Bounds on the addition energy of an octagonal bipyramid in the Hubbard model

The 10 sites have one orbital each, and the 24 bonds are 1–2–…–9, 1–8, 1–9, 1–10, 2–9, 2–10, 3–9, 3–10, 4–9, 4–10, 5–9, 5–10, 6–9, 6–10, 7–9, 7–10 and 8–10. The Hamiltonian is H = −t Σ hᵢⱼ + U Σ nᵢ↑nᵢ↓, where hᵢⱼ = Σσ (c†ᵢσ cⱼσ + h.c.) hops along a bond. Here t = 1 and U = 8, so energies are in units of t.

E(N) is the lowest energy of this finite lattice model with N electrons and any spin. We bound Δ = E(10) + E(8) − 2E(9).

Bounds are rounded outwards (lower ones down, upper ones up). Differences and percentages come from the printed numbers.

The one-electron levels are −5.1231, −1.4142 (twice), 0 (three times), 1.4142 (twice), 2 and 3.1231, so nine free electrons leave an open shell, with three in the three orbitals at 0.

energy | N = 8 | N = 9 | N = 10 | second difference
free electrons | −15.9030 | −15.9030 | −15.9030 | 0.0000
least interaction energy | 0 | 0 | 0 | 0
best determinant found (upper bounds) | −8.227 | −7.118 | −3.871 | 2.138
Lanczos vector (upper bounds) | −9.774 | −8.430 | −4.726 | 2.360

The Lanczos vectors have spins 0, 1/2 and 0. To prove Δ > 0, lower bounds on E(8) and E(10) must add up to more than 2×(−8.430) = −16.860. For each N we minimize ⟨H⟩ over moments for which ⟨A†B⟩ is a positive semidefinite matrix and ⟨A†(Σnᵢ − N)⟩ = 0, averaging over the 32 permutations of the sites that preserve H, and verify the dual solution in interval arithmetic. For N = 9 every multiplet has a member with total Sᶻ = ½, so that is fixed too. Rung 0 draws A and B from 1, cᵢσ, nᵢ, nᵢ↑nᵢ↓, cᵢ↑cᵢ↓ and the spins Sᵢ, and each later rung adds a family, all together with adjoints, spin-rotated images and i ↔ j.

rung | added | most moments | seconds | E(8) ≥ | E(9) ≥ | E(10) ≥ | Δ ≥ | Δ ≤
0 | – | 69 | 0.2 | −15.904 | −15.904 | −15.904 | −14.948 | 17.308
1 | nᵢ↓cᵢ↑ on the 10 sites | 95 | 0.2 | −12.152 | −10.312 | −7.767 | −3.059 | 6.124
2 | Sᶻᵢcⱼ↑ + S⁻ᵢcⱼ↓ on the 24 bonds | 272 | 0.7 | −10.937 | −9.275 | −6.277 | −0.354 | 4.050
3 | Sᶻᵢcₖ↑ + S⁻ᵢcₖ↓ on the 21 pairs i, k two bonds apart | 591 | 3.3 | −10.405 | −8.820 | −5.501 | 0.954 | 3.140
4 | S⁺ᵢcⱼ↓ on the 24 bonds | 886 | 9.9 | −10.405 | −8.811 | −5.495 | 0.960 | 3.122
5 | nᵢcⱼ↑ on the 24 bonds | 1313 | 17 | −10.321 | −8.745 | −5.480 | 1.059 | 2.990
6 | c†ᵢσ cⱼσ′ and cᵢσ cⱼσ′ on the 24 bonds | 1447 | 21 | −10.319 | −8.739 | −5.479 | 1.062 | 2.978
7 | Sᵢ×Sⱼ on the 24 bonds | 1490 | 23 | −10.319 | −8.739 | −5.479 | 1.062 | 2.978

Rung 3 is the first to prove Δ > 0. By the last, nine electrons are favoured over both 8 and 10 for every chemical potential between −8.430 + 10.319 = 1.889 and −5.479 + 8.430 = 2.951. The last brackets on the three energies are 0.545, 0.309 and 0.753 wide, which makes that on Δ 1.916 wide, or 81% of the trial states' |Δ|.

Rung 7 gives these bounds when it is told less about the sector.

rung 7 with | E(8) ≥ | E(9) ≥ | E(10) ≥ | Δ ≥ | Δ ≤
no condition on Sᶻ | −10.319 | −8.785 | −5.479 | 1.062 | 3.070
only ⟨Σnᵢ⟩ = N | −10.321 | −8.786 | −5.481 | 1.058 | 3.072

These are some of the last rung's uncertified moments, with the symmetry-averaged trial states' in brackets.

moment | N = 8 | N = 9 | N = 10
⟨n₁⟩ | 0.795 (0.790) | 0.911 (0.914) | 1.000 (0.996)
⟨n₉⟩ | 0.821 (0.841) | 0.857 (0.845) | 0.999 (1.015)
Σ⟨nᵢ↑nᵢ↓⟩ | 0.310 (0.343) | 0.403 (0.413) | 0.596 (0.451)

Around other electron numbers, rung 7 gives:

N | E(N) ≥ | E(N) ≤ | Δ ≥ | trial Δ | Δ ≤
5 | −12.317 | −12.041 | – | – | –
6 | −12.275 | −12.051 | 0.439 | 1.039 | 1.487
7 | −11.346 | −11.022 | −0.550 | 0.219 | 0.867
8 | −10.319 | −9.774 | −0.537 | 0.096 | 1.186
9 | −8.739 | −8.430 | 1.062 | 2.360 | 2.978
10 | −5.479 | −4.726 | 0.771 | 1.984 | 3.490
11 | 0.058 | 0.962 | −1.091 | 0.342 | 2.150
12 | 6.312 | 6.992 | −0.529 | 0.851 | 2.211
13 | 13.397 | 13.873 | – | – | –